Weighted clusters for the spin-1/2 XXZ model on the J₁–J₂ square lattice, J = (1, 0.2), Δ = 2

Spins 1/2 sit on the infinite J₁–J₂ square lattice. Its 2D cell has one site (A), and A(1,0) is A shifted by (1,0) cells. Each cell's four bonds form two symmetry classes:
class 1, J₁ = 1: A–A(1,0), A–A(0,1) (first neighbours, making a connected net)
class 2, J₂ = 0.2: A–A(1,1), A–A(1,−1) (second neighbours, making separate nets)
H = Σ J (SˣᵢSˣⱼ + SʸᵢSʸⱼ + Δ SᶻᵢSᶻⱼ) counts each bond once, with Δ = 2 and ħ = 1. Bound the ground-state energy per site, e.

Bounds are rounded outwards (lower ones down, upper ones up). Unless stated otherwise, gaps and percentages come from the printed numbers.

Let t₁, t₂ be the means of ⟨SˣSˣ + SʸSʸ⟩ over each class and z₁, z₂ those of ⟨SᶻSᶻ⟩ over each class. Then e = 2t₁ + 0.4 t₂ + 4z₁ + 0.8 z₂. One bond splits by its total Sᶻ, with levels −1, 0, 0.5 in class 1; −0.2, 0, 0.1 in class 2. Term by term, e ≥ −2 × 1 − 2 × 0.2 = −2.4000.

Any state bounds e from above. These repeat a unit along the given cell vectors, perhaps with commuting or disjoint gates on top, so that interval arithmetic can evaluate them on the infinite lattice.
optimized unit | repeated by | e ≤
two unentangled spins | (1,1) (1,−1) | −0.8 + 10⁻⁶
two spins with 8 commuting gates exp(−iθSᶻSᶻ), one a bond, in local axes | (1,1) (1,−1) | −0.8960
one 16-site cluster | (4,0) (0,4) | −0.8796
one 16-site cluster joined by three 4-site gates | (4,0) (0,4) | −0.9033

For Anderson's cluster bound, spread one cell's total couplings, 2 for t₁, 0.4 for t₂, 4 for z₁ and 0.8 for z₂, over the matching terms in a cluster, to make an operator W. Averaged over its symmetry copies, ⟨W⟩ = e in the ground state, so e ≥ λ for its lowest eigenvalue λ. The weights can be tuned, and other terms added with weights that cancel over equivalent places, since neither changes that average. These are six of 50 clusters tried with tuned weights, each the best trade-off of bound and simplicity in its size range, except V, picked as a weaker contrast:
I, A with four of its eight neighbours: A, A(1,0), A(−1,0), A(0,1), A(0,−1)
II, a tetrahedron with three of its twelve neighbours: A, A(1,0), A(0,−1), A(1,−1), A(−1,−2), A(−1,−1), A(0,−2)
III, a class-2 bond with six of its twelve neighbours: A, A(1,1), A(1,0), A(0,1), A(−1,0), A(0,−1), A(2,1), A(1,2)
IV, a tetrahedron with eight of its twelve neighbours: A, A(1,0), A(0,−1), A(1,−1), A(−1,0), A(0,1), A(2,0), A(1,1), A(−1,−1), A(0,−2), A(2,−1), A(1,−2)
V, a class-2 square with eight of its 17 neighbours: A, A(1,1), A(2,0), A(1,−1), A(0,1), A(0,−1), A(2,1), A(2,−1), A(−1,0), A(3,0), A(1,2), A(1,−2)
VI, A with its eight neighbours and four further sites: A, A(1,0), A(−1,0), A(0,1), A(0,−1), A(1,1), A(1,−1), A(−1,1), A(−1,−1), A(2,0), A(−2,0), A(0,2), A(0,−2)

The table has certified lower bounds on e, with the number of free weights in brackets. The gap is from a row's best bound to the best trial state's energy, relative to that energy's magnitude, 0.9033.
cluster | sites | bonds by class | equal weights | tuned weights | added pair terms | added four-site terms | gap | seconds
I | 5 | 4+4 | −0.9603 | none free | none free | none free | 6.3% | <0.1
II | 7 | 8+6 | −1.0485 | −0.9287 (6) | none free | −0.9286 (15) | 2.8% | 0.4
III | 8 | 8+8 | −0.9552 | −0.9186 (8) | none free | −0.9177 (27) | 1.6% | 0.7
IV | 12 | 16+14 | −1.0078 | −0.9119 (8) | −0.9107 (10) | not run | 0.82% | 3
V | 12 | 12+12 | −1.0233 | −0.9751 (4) | −0.9610 (10) | not run | 6.4% | 1
VI | 13 | 16+16 | −0.9443 | −0.9086 (8) | −0.9071 (16) | not run | 0.42% | 3
On VI, tuned weights close 87% of the gap from −0.9443 and added pair terms 3.7%. The 8 sites of III beat the 12 of V by 0.0433.

Number the sites of IV from 1 to 12. Each row's terms share its weight evenly.
for | terms | equal weight | mean in a ground state of that W | tuned weight
t₁ | 1–2, 1–3, 2–4, 3–4 | 0.5 | −0.156 | 0.85
t₁ | 1–5, 1–6, 2–7, 2–8, 3–9, 3–10, 4–11, 4–12 | 1 | −0.157 | 1.01
t₁ | 5–9, 6–8, 7–11, 10–12 | 0.5 | −0.353 | 0.14
t₂ | 1–4, 2–3 | 2/35 | 0.054 | −0.39
t₂ | 1–8, 1–9, 2–6, 2–11, 3–5, 3–12, 4–7, 4–10 | 8/35 | 0.073 | 0.79
t₂ | 5–6, 7–8, 9–10, 11–12 | 4/35 | 0.026 | 0
z₁ | 1–2, 1–3, 2–4, 3–4 | 1 | −0.178 | 1.91
z₁ | 1–5, 1–6, 2–7, 2–8, 3–9, 3–10, 4–11, 4–12 | 2 | −0.159 | 2.33
z₁ | 5–9, 6–8, 7–11, 10–12 | 1 | −0.227 | −0.24
z₂ | 1–4, 2–3 | 4/35 | 0.150 | −0.41
z₂ | 1–8, 1–9, 2–6, 2–11, 3–5, 3–12, 4–7, 4–10 | 16/35 | 0.136 | 0.87
z₂ | 5–6, 7–8, 9–10, 11–12 | 8/35 | 0.101 | 0.34
Equal weights let t₁ be −0.353 on 5–9 but −0.156 on the equivalent 1–2. Tuning gives these two terms the weights 0.035 and 0.21, and both means become −0.123 in a mixture of the tuned W's lowest states. For total Sᶻ = 0, 1, 2, 3, 4, W's lowest levels are −0.9121, −0.9112, −0.9103, −0.8307, −0.7101, and no other sector goes below the least of them. With these rounded weights, interval Cholesky factorization proves W ≥ −0.9122, so e ≥ −0.9122. The table's −0.9119 comes from a separate certificate, with the weights tuned to seven decimals.

That optimum still tells apart operators that the lattice makes equivalent. Added terms equalize the sets (a) and (b) in turn.
set | added terms | mean just before its turn | weight
(a) | Sᶻ₁Sᶻ₁₁, Sᶻ₁Sᶻ₁₂, Sᶻ₃Sᶻ₇, Sᶻ₃Sᶻ₈, Sᶻ₄Sᶻ₅, Sᶻ₄Sᶻ₆, Sᶻ₂Sᶻ₉, Sᶻ₂Sᶻ₁₀ | −0.191 | 0.35
(a) | Sᶻ₅Sᶻ₈, Sᶻ₅Sᶻ₁₀, Sᶻ₆Sᶻ₇, Sᶻ₈Sᶻ₁₁, Sᶻ₆Sᶻ₉, Sᶻ₉Sᶻ₁₂, Sᶻ₁₀Sᶻ₁₁, Sᶻ₇Sᶻ₁₂ | −0.197 | −0.35
(b) | SˣSˣ + SʸSʸ on 1–11, 1–12, 2–9, 2–10, 3–7, 3–8, 4–5, 4–6 | −0.019 | 0.06
(b) | SˣSˣ + SʸSʸ on 5–8, 5–10, 6–7, 6–9, 7–12, 8–11, 9–12, 10–11 | −0.028 | −0.06
The twelve earlier weights are now 0.97, 0.95, 0.08, 0.19, 0.23, −0.02, 2.19, 2.02, −0.21, 0.19, 0.3, 0.31. With this rounding, W ≥ −0.9109, so e ≥ −0.9109, a gain of 0.0013. With unrounded weights, the two steps bring 77% and 23% of the gain. The table's −0.9107 comes from a separate certificate, with the weights tuned to seven decimals.

The best lower bound is the table's entry for VI with added pair terms, whose certificate isn't printed. So −0.9071 ≤ e ≤ −0.9033, which is 0.1033 to 0.1071 below the unentangled state's −0.8. Diagonalizing 16 sites with periods (4,0) (0,4) gives an uncertified −0.9077, which the lower bound rules out for the infinite lattice.
uncertified mean | optimum of cluster VI | best trial state | difference × coefficient in e
t₁ | −0.1114 | −0.1023 | 0.0182
t₂ | 0.0252 | 0.0207 | −0.0018
z₁ | −0.2139 | −0.2183 | −0.0176
z₂ | 0.2013 | 0.2077 | 0.0051
The last column adds up to 0.0039, which differs from cluster VI's gap of 0.0038 owing to rounding.

Retuning cluster IV, without added terms, at other values of Δ gives these bounds, beside its uncertified means:
Δ | e ≥ | t₁ | t₂ | z₁ | z₂
0.5 | −0.5400 | −0.27 | 0.19 | −0.08 | 0.02
1 | −0.6290 | −0.24 | 0.13 | −0.12 | 0.07
1.5 | −0.7536 | −0.17 | 0.07 | −0.17 | 0.14
2.5 | −1.0884 | −0.09 | 0.02 | −0.22 | 0.22
3 | −1.2735 | −0.08 | 0.01 | −0.23 | 0.23
4 | −1.6552 | −0.06 | 0.01 | −0.24 | 0.24
Used as a trial state at another Δ, the original ground state has energy e + (2z₁ + 0.4 z₂)(Δ − 2), which can't be below that row's bound. Since e ≤ −0.9033, Δ = 2.5 gives 2z₁ + 0.4 z₂ ≥ (−1.0884 + 0.9033)/0.5 ≥ −0.371 and Δ = 1.5 gives 2z₁ + 0.4 z₂ ≤ (−0.7536 + 0.9033)/(−0.5) ≤ −0.299.